A random-field ferromagnet on the square-octagon lattice, repeating every 24 sites

The infinite square-octagon lattice consists of the integer points (x, y) with exactly one coordinate divisible by 3, with metric R² = x² + y². Spins σ = ±1 have H = −Σ J σσ′ − Σ η σ, with bonds on the pairs at R² = 1 and those at 2. The couplings have periods (9,0) and (0,6). A cell's sites are a (1,0), b (2,0), c (4,0), d (5,0), e (7,0), f (8,0), g (0,1), h (3,1), i (6,1), j (0,2), k (3,2), l (6,2), m (1,3), n (2,3), o (4,3), p (5,3), q (7,3), r (8,3), s (0,4), t (3,4), u (6,4), v (0,5), w (3,5), x (6,5). Two letters name a bond, which may cross into the next cell. Unless listed, J = 1 and η = 0.

Sample 1: η = −1 on h, r; η = 1 on g, n, v; η = −2 on e, k, l; η = 2 on j, o, x; η = −3 on c, i, u; η = 3 on m, w.
Sample 2: η = −1 on o, t; η = 1 on g, p; η = −2 on b; η = 2 on i, q, r; η = −3 on a, l, v; η = 3 on c, e.
Sample 3: η = −1 on c, e, w; η = 1 on t; η = −2 on i, s; η = 2 on n, p; η = −3 on j, m; η = 3 on h, q, x.
Sample 4: η = −1 on i; η = 1 on x; η = −2 on o, t; η = −3 on g, s; η = 3 on a, h, n.

Bound each sample's ground-state energy per cell, E₀, over all configurations of the infinite lattice.

Per cell, E = −S + 2W, where S is the sum of the strengths |J| and |η|, and W is that sum over the broken (positive) terms. A path of bonds between opposite fields, written [a…b], must break a bond or an end's field. If such paths are weighted so that those through each term add to at most its strength, their total weight is at most W. Those tried here repeat no letter and have at most 6 terms.

Sample 1 has S = 68. Its shortest candidates have 3 terms ([cw], [ex], [jr], [kn], [ko], [ux]), and the best weights give W ≥ 6. Breaking cw, ex, jr, kn, ko, ux in every cell would pay for these, but gives [cdx] no break. Allowing up to 4, 5 terms (22, 54 candidates) gives 9, 10.
The certificate puts weight 1 on [cw], [ex], [ko], [kn], [ux], [efg], [hbw], [lpo], [rsv], [jrqu]. So E₀ ≥ −68 + 2·10 = −48.
Setting σ = −1 only on c, d, e, h, i, k, l, p, q, u, x breaks bh, cw, ef, kn, ko, op, qr, r, x (a single letter is a field), so W = 10 and E₀ = −48. The shortest paths proved 60% of W.

Sample 2 has S = 63. Its shortest candidates have 3 terms ([ag], [il], [lp], [lq], [op]), and the best weights give W ≥ 4. Breaking ag, il, lq, p in every cell would pay for these, but gives [bwc] no break. Allowing up to 4, 5, 6 terms (16, 33, 76 candidates) gives 8, 9, 10.
The certificate puts weight 1 on [ag], [il], [lq], [op], [bwc], [bhc], [efv], [rsv], [lpuq], [rjmnt]. So E₀ ≥ −63 + 2·10 = −43.
Setting σ = −1 only on a, b, h, k, l, n, o, p, t, v, w breaks ag, ch, cw, fv, il, lq, mn, pu, sv, p, so W = 10 and E₀ = −43. The shortest paths proved 40% of W. A ground state can break terms with spare strength only at zero density, and here these are ab, av, cd, di, dx, ei, ex, fg, gj, hk, kn, ko, ms, ot, qr, tw, ux, a, c, e, i, v.

Sample 3 has S = 63. Its shortest candidates have 3 terms ([ch], [ex], [mn], [tw]), and the best weights give W ≥ 4. Breaking ch, ex, mn, tw in every cell would pay for these, but gives [cdx] no break. Allowing up to 4, 5, 6 terms (18, 34, 80 candidates) gives 7, 7, 8.
The certificate puts weight 1 on [ch], [ex], [mn], [tw], [ilp], [idx], [jrq], [hbavs]. So E₀ ≥ −63 + 2·8 = −47.
Setting σ = +1 only on h, k, l, n, o, p, q, t, u, x breaks bh, ch, dx, ex, il, mn, qr, tw, so W = 8 and E₀ = −47. The shortest paths proved 50% of W.

Sample 4 has S = 57. Its shortest candidates have 3 terms ([ag], [nt]), and the best weights give W ≥ 2. Breaking ag, nt in every cell would pay for these, but gives [avs] no break. Allowing up to 4, 5 terms (9, 21 candidates) gives 6, 8.
The certificate puts weight 1 on [ag], [nt], [avs], [hko], [nms], [hcdi], [hbwt], [opux]. So E₀ ≥ −57 + 2·8 = −41.
Setting σ = +1 only on a, b, h, k, n breaks ag, av, bw, ch, ko, mn, nt, x, so W = 8 and E₀ = −41. The shortest paths proved 25% of W. Strength is spare on ab, cw, dx, ef, ei, ex, fg, fv, gj, il, jm, jr, kn, lp, lq, ot, qr, qu, rs, a, g, n, s.

All this took 0.1 s, with the cell's paths already listed.